Lower bounds from smaller clusters, for charges (+3, +3, −2, −4) of masses (2, 1, 1, 1)

Four point charges move in continuous three-dimensional space, with H = Σ pᵢ²/2mᵢ + Σᵢ<ⱼ qᵢqⱼ/rᵢⱼ and ħ = 1. Particles 1 to 4 have charges +3, +3, −2, −4 and masses 2, 1, 1, 1. E is the bottom of the spectrum, at zero total momentum. Labels such as 13 name groups of particles. Bound E by splitting H.

Bounds are rounded outwards (lower ones down, upper ones up). Gaps, and percentages of them, come from the printed numbers.

If H is split into pieces, E is at least the sum of their ground energies. An attraction −g/r with kinetic energy νk²/2, where the momentum k is conjugate to the separation, has the ground energy −g²/(2ν). An isolated pair has ν = 1/mᵢ + 1/mⱼ:
attracting pairs | g | ν | energy alone
13 | 6 | 1.5 | −12
14 | 12 | 1.5 | −48
23 | 6 | 2 | −9
24 | 12 | 2 | −36

Drop the repulsions (12, 34) and divide each particle's kinetic energy equally among its attractions. Rounded down, the pairs get ν₁₃ = ν₁₄ = 0.75; ν₂₃ = ν₂₄ = 1, so E ≥ −½[36/0.75 + 144/0.75 + 36/1 + 144/1] = −210.00. Better, particle 1 gives 0.17 to 13 and 0.83 to 14; 2 gives 0.08 to 23 and 0.92 to 24; 3 gives 0.5 to 13 and 0.5 to 23; 4 gives 0.75 to 14 and 0.25 to 24. Then ν₁₃ = 0.585; ν₁₄ = 1.165; ν₂₃ = 0.58; ν₂₄ = 1.17, and E ≥ −½[36/0.585 + 144/1.165 + 36/0.58 + 144/1.17] ≥ −185.15.

At zero total momentum p₁ can be eliminated, and any combination Σcₙpₙ with cⱼ − cᵢ = 1 (and c₁ = 0) is conjugate to the separation of i and j. A semidefinite program picks
k₁₃ = 0.31p₂ + p₃ + 0.18p₄, ν₁₃ = 0.935
k₁₄ = 0.56p₂ + 0.35p₃ + p₄, ν₁₄ = 1.319
k₂₃ = −0.42p₂ + 0.58p₃ − 0.09p₄, ν₂₃ = 1.022
k₂₄ = −0.71p₂ − 0.17p₃ + 0.29p₄, ν₂₄ = 1.612
To three decimals, Σνk² is 1.496p₂² + 1.487p₃² + 1.493p₄² + 0.988p₂·p₃ + 0.995p₂·p₄ + 0.994p₃·p₄, and twice the kinetic energy is 1.5p₂² + 1.5p₃² + 1.5p₄² + p₂·p₃ + p₂·p₄ + p₃·p₄. Unrounded, the latter minus the former is positive semidefinite. So E ≥ −½[36/0.935 + 144/1.319 + 36/1.022 + 144/1.612] ≥ −136.12.

A triple can also keep part of a repulsion. Each takes a positive part of the kinetic form, which fixes its three ν (rounded here, with their shares of the isolated values; the rest of each is spent in triples that lack that pair). Its energy is at least inf (hφ)/φ for its Hamiltonian h and any φ > 0 (Barta). Here log φ is a polynomial of 255 terms in compactified distances, and Bernstein expansions verify the infimum. With optimized shares:
134: potential −5.94/r₁₃ − 3.72/r₁₄ + 5.04/r₃₄, with ν₁₃ = 1.0732 (72%), ν₁₄ = 0.4650 (31%), ν₃₄ = 0.4190 (21%). Its pair 13 alone would have −16.44, and the triple is above −16.547.
234: potential −5.88/r₂₃ − 2.4/r₂₄ + 2.96/r₃₄, with ν₂₃ = 1.5917 (80%), ν₂₄ = 0.5437 (27%), ν₃₄ = 0.3767 (19%). Its pair 23 alone would have −10.86, and the triple is above −10.924.
123: potential −0.06/r₁₃ − 0.12/r₂₃, with ν₁₃ = 0.02962 (2.0%), ν₂₃ = 0.04143 (2.1%), ν₁₂ = 0.00790 (0.53%). Its pair 23 alone would have −0.174, and the triple is above −0.302.
124: potential −8.28/r₁₄ − 9.6/r₂₄ + 9/r₁₂, with ν₁₄ = 1.030 (69%), ν₂₄ = 1.422 (71%), ν₁₂ = 0.434 (29%). Its pair 14 alone would have −33.28, and the triple is above −35.783.
So E ≥ −16.547 − 10.924 − 0.302 − 35.783 ≥ −63.56.

From above, 200 correlated Gaussians give E ≤ −59.93, in ball arithmetic. Relative to that energy:
pieces | E ≥ | gap | seconds
pairs, equal shares | −210.00 | 250% | –
pairs, tuned shares | −185.15 | 209% | –
pairs, mixed momenta | −136.12 | 127% | 0.03
triples | −63.56 | 6.1% | 120
Thus −63.56 ≤ E ≤ −59.93, from the row for triples. Triples close 95% of the gap that pairs leave.

The rest is uncertified. The triples' own trial energies add up to −63.21, so up to about 9.6% of their gap comes from bounding them, and the rest from the splitting. With the repulsions dropped, the best triples would give about −132. In the Gaussian state the repulsion is 24.5 (12) and 16.4 (34), or 54% of the pairs' gap of 76.19. Each triple's mean in that state exceeds its bound. The last column is the loss, relative to |E|, of the best splitting without that triple and its copies.
triple | mean | excess, over all copies | loss without it
134 | −15.224 | 1.323 | 14%
234 | −9.889 | 1.035 | 8.9%
123 | −0.254 | 0.048 | under 0.5%
124 | −34.571 | 1.212 | 53%

The relaxations' optimal ⟨1/r⟩, beside the Gaussian state's:
pairs | coupling | pairs' optimum | triples' optimum | Gaussians
12 | +9 | dropped | 2.6 | 2.72
13 | −6 | 6.42 | 3.1 | 2.30
14 | −12 | 9.10 | 6.8 | 7.29
23 | −6 | 5.87 | 3.1 | 2.72
24 | −12 | 7.44 | 4.0 | 3.60
34 | +8 | dropped | 2.1 | 2.05